SU(3) electrons at fillings 2/5, 9/10 and 5/3 of the lowest Landau level, above a metal gate

Electrons with three degenerate flavours on the infinite plane are confined to the lowest Landau level, with ν particles per flux quantum. Lengths are in magnetic lengths ℓ, and energies in e²/ℓ. A metal plane at distance 4 gives each charge an opposite image. The pair potential is v(r) = 1/r − 1/√(r² + 64), with transform v̂(k) = 2π(1 − exp(−8k))/k. We bound ε, the least interaction energy per particle less the uniform mean field, over all flavour states, in this projected model.

Bounds are rounded outwards: lower ones and their terms down, and upper ones (the trial states' energies) up. Gaps and percentages come from the printed numbers.

The guiding centres Rⱼ have a structure factor s = ⟨|Σⱼ exp(ik·Rⱼ)|²⟩/N ≥ 0, averaged over angles and without the mean density's peak. Write x = k² and [f] = ∫s f exp(−x/2) dx. A particle has on average aₘ = 2ν − 2(−1)ᵐ + [Lₘ] ≥ 0 partners of relative angular momentum m, with Laguerre's Lₘ(x). Swapping a pair's flavours gives −(−1)ᵐ, so the SU(3) generators' structure factor, also nonnegative, has moments [Lₘ]′ = 16/3 − (4/3)aₘ for even m and −16/3 + (2/3)aₘ for odd m. Pairs of holes can't be negative in number either, so aₘ ≥ 16 − 24/ν for odd m and 8 − 12/ν for even m. With U = v̂/(4π), ε = ε₀ + [U]/2, where ε₀ = −½∫U exp(−x/2) dx = −0.56510, rounded down. Since s ≥ 0, any W ≤ U has [W] ≤ [U], and any Y ≥ 0 has [Y] ≥ 0. A certificate is a W whose moment the constraints bound from below. Interval arithmetic proves each inequality for all x > 0.

ν = 2/5.
W = (1109/3000)L₀ + 0.042L₁ = 247/600 − 0.042x ≤ U
Y = 0.001L₀ ≥ 0

x | 0.5 | 1 | 2 | 3.3 | 7 | 10 | 15
U | 0.7046 | 0.4998 | 0.3535 | 0.2752 | 0.1890 | 0.1581 | 0.1291
W | 0.3907 | 0.3697 | 0.3277 | 0.2731 | 0.1177 | −0.0083 | −0.2183
Y | 0.0010 | 0.0010 | 0.0010 | 0.0010 | 0.0010 | 0.0010 | 0.0010

So [W] − [Y]′ = 0.65 − (247/300)ν + 0.371a₀ + 0.042a₁, and ε ≥ −0.5651 + 0.1603 = −0.4048.

ν = 9/10.
W = 0.185L₀ + 0.001L₃ = 0.186 − 0.003x + 0.003x²/2 − 0.001x³/6 ≤ U

x | 0.5 | 1 | 2 | 2.9 | 4 | 8.5 | 15
U | 0.7046 | 0.4998 | 0.3535 | 0.2936 | 0.2500 | 0.1715 | 0.1291
W | 0.1849 | 0.1843 | 0.1847 | 0.1859 | 0.1873 | 0.1665 | −0.0840

So [W] = 0.368 − 0.372ν + 0.185a₀ + 0.001a₃, and ε ≥ −0.56510 + 0.01660 = −0.54850.

ν = 5/3. No short certificate was found that gains much.

Upper bounds come from Hartree–Fock states with full flavours and one partly filled. Uniform occupation f of a flavour gives its particles fε₀. One crystal with nearly the same aₘ as another is left out.

State | ν = 2/5 | ν = 9/10 | ν = 5/3
uniform occupation | −0.226 | −0.5085 | −0.489
stripes | −0.333 (period 4.1) | −0.5189 (period 6.5) | −0.512 (period 4.3)
triangular Wigner crystal | −0.351 | −0.5220 (of holes) | −0.517 (of holes)
triangular crystal of 2-particle bubbles | −0.329 | – | −0.510 (of holes)

Optimized lower bounds follow, first from the pair constraints up to a given m, and last with one group of them left out.

Constraints | ν = 2/5 | ν = 9/10 | ν = 5/3 | Time
s ≥ 0 alone | −0.566 | −0.5651 | −0.566 | –
m ≤ 1 | −0.401 | −0.5540 | −0.566 | 0.03 s
m ≤ 3 | −0.397 | −0.5480 | −0.566 | 0.03 s
m ≤ 5 | −0.397 | −0.5479 | −0.566 | 0.05 s
m ≤ 7 | −0.397 | −0.5478 | −0.566 | 0.05 s
m ≤ 11 | −0.397 | −0.5478 | −0.566 | 0.09 s
m ≤ 15 | −0.397 | −0.5478 | −0.566 | 0.1 s
m ≤ 19 | −0.397 | −0.5478 | −0.566 | 0.1 s
m ≤ 19 without aₘ ≥ 0 | −0.566 | −0.5651 | −0.566 | –
m ≤ 19 without the flavour channel | −0.397 | −0.5478 | −0.566 | –
m ≤ 19 without hole pairs | – | – | −0.566 | –

With gaps relative to the best trial energy:
At ν = 2/5, −0.397 ≤ ε ≤ −0.351 (13%); at maximal polarization, the pair constraints of the one partly filled flavour give ε ≥ −0.395.
At ν = 9/10, −0.5478 ≤ ε ≤ −0.5220 (4.9%); at maximal polarization, the pair constraints of the one partly filled flavour give ε ≥ −0.5225.
At ν = 5/3, −0.566 ≤ ε ≤ −0.517 (9.5%); at maximal polarization, the pair constraints of the one partly filled flavour give ε ≥ −0.525.

The first amplitudes at the relaxations' optima are uncertified, and 0 means under 0.0005. They're left out for ν = 5/3.

m | 0 | 1 | 2 | 3 | 4 | 5 | 6 | 7
pseudopotential Vₘ | 0.765 | 0.325 | 0.217 | 0.165 | 0.133 | 0.111 | 0.0952 | 0.0831
ν = 2/5: aₘ with pair constraints | 0 | 0 | 0 | 0.19 | 5.44 | 0.31 | 0 | 0
in the best trial state | 0 | 0.58 | 0 | 2.01 | 0 | 2.11 | 0 | 1.28
ν = 9/10: aₘ with pair constraints | 0 | 2.34 | 3.65 | 0 | 0 | 2.91 | 5.15 | 1.24
in the best trial state | 0 | 3.56 | 0 | 3.56 | 0 | 3.56 | 0 | 3.56